Matching powers in a factorization for a sextic double well

(a) A particle on the line has H = −d²/dx² + V with V = 9x⁶/4 + 3x⁴ + 3x³/2 − 13x²/4 + x (ħ²/2m = 1). E₀ is its lowest energy. Choose the factorization so as to cancel as much of V as possible. Does it give E₀ exactly?
(b) As in (a), with V = 9x⁶ + 6x⁴ + 3x³ − 31x²/4 + x.

Bounds are rounded outwards (lower ones down, upper ones up). Gaps and percentages come from the rounded numbers as printed.

(a) For real W(x), integrating ‖ψ′ + Wψ‖² by parts gives H = A†A + U, with A = d/dx + W and U = V + W′ − W². As A†A ≥ 0, E₀ ≥ inf U, and a number lies under U if the difference can be written with no negative term. Take W = ax³ + bx² + kx + s, and cancel the coefficients in U of
  x⁶: 9/4 − a² = 0, take a = 3/2
  x⁵: −2ab = −3b = 0, so b = 0
  x⁴: −2ak − b² + 3 = 3 − 3k = 0, so k = 1
  x³: −2as − 2bk + 3/2 = 3/2 − 3s = 0, so s = 1/2

With W = 3x³/2 + x + 1/2,
  W′ = 9x²/2 + 1 and W² = 9x⁶/4 + 3x⁴ + 3x³/2 + x² + x + 1/4
  U = x²/4 + 3/4
  U − 3/4 = x²/4 ≥ 0
so E₀ ≥ 3/4 = 0.75, though not with equality, as U isn't constant.

It pays to cancel less. For W = 37x³/25 + 26x/25 + 12/25,
  W′ = 111x²/25 + 26/25 and W² = 1369x⁶/625 + 1924x⁴/625 + 888x³/625 + 676x²/625 + 624x/625 + 144/625
  U = 149x⁶/2500 − 49x⁴/625 + 99x³/1250 + 271x²/2500 + x/625 + 506/625
  U − 101/125 = (1/2500)(x + 2)² + (149/2500)x²(x² − 1)² + (81/2500)x²(x + 11/9)² + 21x⁴/2500 ≥ 0
so E₀ ≥ 101/125 = 0.808.

Upper bound. The mean energy of any trial state is at least E₀. Take ψ = φ = e^(−3(x + 1/3)²/2), so that ψ′/φ = −3x − 1. Averaging over the normalized φ², x is Gaussian with mean −1/3 and variance 1/6, so ⟨x⟩ = −1/3, ⟨x²⟩ = 5/18, ⟨x³⟩ = −11/54, ⟨x⁴⟩ = 67/324 and ⟨x⁶⟩ = 1403/5832. Then
  kinetic = ⟨9x² + 6x + 1⟩ = 5/2 − 2 + 1 = 3/2
  potential = ⟨9x⁶/4 + 3x⁴ + 3x³/2 − 13x²/4 + x⟩ = 1403/2592 + 67/108 − 11/36 − 65/72 − 1/3 = −985/2592
and E₀ ≤ 3/2 − 985/2592 = 2903/2592 < 1.120.

So 0.808 ≤ E₀ ≤ 1.120, a gap of 12% of the zero-point energy (2.69). Numerically (uncertified) E₀ ≈ 0.8249. On the same scale the lower bounds 0.750 and 0.808 miss it by 2.8% and 0.63%, and the upper by 11%.

(b) Take W = ax³ + bx² + kx + s, and cancel the coefficients in U of
  x⁶: 9 − a² = 0, take a = 3
  x⁵: −2ab = −6b = 0, so b = 0
  x⁴: −2ak − b² + 6 = 6 − 6k = 0, so k = 1
  x³: −2as − 2bk + 3 = 3 − 6s = 0, so s = 1/2

With W = 3x³ + x + 1/2,
  W′ = 9x² + 1 and W² = 9x⁶ + 6x⁴ + 3x³ + x² + x + 1/4
  U = x²/4 + 3/4
  U − 3/4 = x²/4 ≥ 0
so E₀ ≥ 3/4 = 0.75, though not with equality, as U isn't constant.

Upper bound. Take ψ = φ = e^(−3x²/2), so that ψ′/φ = −3x. Averaging over the normalized φ², x is Gaussian with mean 0 and variance 1/6, so ⟨x⟩ = 0, ⟨x²⟩ = 1/6, ⟨x³⟩ = 0, ⟨x⁴⟩ = 1/12 and ⟨x⁶⟩ = 5/72. Then
  kinetic = ⟨9x²⟩ = 3/2
  potential = ⟨9x⁶ + 6x⁴ + 3x³ − 31x²/4 + x⟩ = 5/8 + 1/2 − 31/24 = −1/6
and E₀ ≤ 3/2 − 1/6 = 4/3 < 1.34.

So 0.75 ≤ E₀ ≤ 1.34, a gap of 15% of the zero-point energy (3.84). Numerically (uncertified) E₀ ≈ 0.807. On the same scale the lower bound misses it by 1.5%, and the upper by 14%.